Bosons at fillings 1, 3 and 10 of the lowest Landau level, between two metal gates and a contact force

Spinless bosons on the infinite plane are confined to the lowest Landau level, with ν particles per flux quantum. Lengths are in magnetic lengths. Metal planes lie at distance 8 on both sides. The pair potential is v(r) = 0.5 Σⱼ (−1)ʲ/√(r² + 256j²), summed over all integers j, with transform v̂(k) = 0.5 × 2π tanh(8k)/k. A contact force adds the pseudopotential V₀ = 1. We bound ε, the least interaction energy per particle less the uniform mean field, in this projected model.

Bounds are rounded outwards: lower ones and their terms down, and upper ones (the trial states' energies) up. Gaps and percentages come from the printed numbers.

The guiding centres Rⱼ have a structure factor s = ⟨|Σⱼ exp(ik·Rⱼ)|²⟩/N ≥ 0, averaged over angles and without the mean density's peak. Write x = k² and [f] = ∫s f exp(−x/2) dx. A particle has on average aₘ = 2ν − 2(−1)ᵐ + [Lₘ] ≥ 0 partners of relative angular momentum m, with Laguerre's Lₘ(x). The statistics make aₘ = 0 for odd m. With U = 1 + v̂/(4π), ε = ε₀ + [U]/2, where ε₀ = −½∫U exp(−x/2) dx = −1.292, rounded down. Since s ≥ 0, any W ≤ U has [W] ≤ [U]. A certificate is a W whose moment the constraints bound from below. Interval arithmetic proves each inequality for all x > 0.

ν = 1.
W = −0.196L₁ + 0.025L₃ = −0.171 + 0.121x + 0.075x²/2 − 0.025x³/6 ≤ U

x | 0.5 | 1 | 2 | 4 | 7.4 | 10 | 15
U | 1.354 | 1.250 | 1.177 | 1.125 | 1.092 | 1.079 | 1.065
W | −0.102 | −0.017 | 0.188 | 0.646 | 1.089 | 0.622 | −3.981

So [W] = 0.342 + 0.342ν, and ε ≥ −1.292 + 0.342 = −0.950.

ν = 3. Use the same certificate.

So [W] = 0.342 + 0.342ν, and ε ≥ −1.292 + 0.684 = −0.608.

ν = 10. Use the same certificate.

So [W] = 0.342 + 0.342ν, and ε ≥ −1.292 + 1.881 = 0.589.

From above, a condensate with one vortex in each cell of area 2π has ε = νΣU(G²) exp(−G²/2), over nonzero reciprocal vectors. The triangular lattice's first shells, of six each, have G² = 4π/√3 times 1, 3 and 4, where U = 1.093, 1.054 and 1.046. The table sums all shells, unrounded. Laughlin's 1/p state has aₘ = 0 for m < p, so its energy is at most the largest that the constraints then allow.

State | ν = 1 | ν = 3 | ν = 10
triangular vortex lattice | 0.18 | 0.53 | 1.75
square vortex lattice | 0.20 | 0.60 | 1.99
domains of Laughlin's 1/2 and a vortex lattice | 0.50 (lattice at ν = 5/4) | 1.18 (lattice at ν = 13/4) | –

Optimized lower bounds follow, first from the pair constraints up to a given m, and last with one group of them left out.

Constraints | ν = 1 | ν = 3 | ν = 10 | Time
s ≥ 0 alone | −1.30 | −1.30 | −1.30 | –
m ≤ 1 | −1.30 | −1.30 | −1.30 | 0.01 s
m ≤ 3 | −0.95 | −0.61 | 0.59 | 0.02 s
m ≤ 5 | −0.91 | −0.57 | 0.65 | 0.03 s
m ≤ 7 | −0.91 | −0.57 | 0.65 | 0.05 s
m ≤ 11 | −0.91 | −0.56 | 0.66 | 0.05 s
m ≤ 15 | −0.90 | −0.56 | 0.66 | 0.07 s
m ≤ 19 | −0.90 | −0.56 | 0.66 | 0.08 s
m ≤ 19 without the statistics' zeros | −1.30 | −1.30 | −1.30 | –
m ≤ 19 without aₘ ≥ 0 | −0.95 | −0.60 | 0.62 | –

With gaps relative to |ε₀|:
At ν = 1, −0.90 ≤ ε ≤ 0.18 (84%).
At ν = 3, −0.56 ≤ ε ≤ 0.53 (84%).
At ν = 10, 0.66 ≤ ε ≤ 1.75 (84%).

The first amplitudes at the relaxations' optima are uncertified, and 0 means under 0.0005.

m | 0 | 2 | 4 | 6
pseudopotential Vₘ | 1.40 | 0.124 | 0.0799 | 0.0594
ν = 1: aₘ with pair constraints | 0.72 | 7.38 | 0 | 4.36
in the best trial state | 2.32 | 6.13 | 0 | 8.57
ν = 3: aₘ with pair constraints | 5.35 | 19.71 | 0 | 20.59
in the best trial state | 6.96 | 18.39 | 0 | 25.71
ν = 10: aₘ with pair constraints | 21.58 | 62.65 | 0 | 80.25
in the best trial state | 23.19 | 61.31 | 0 | 85.71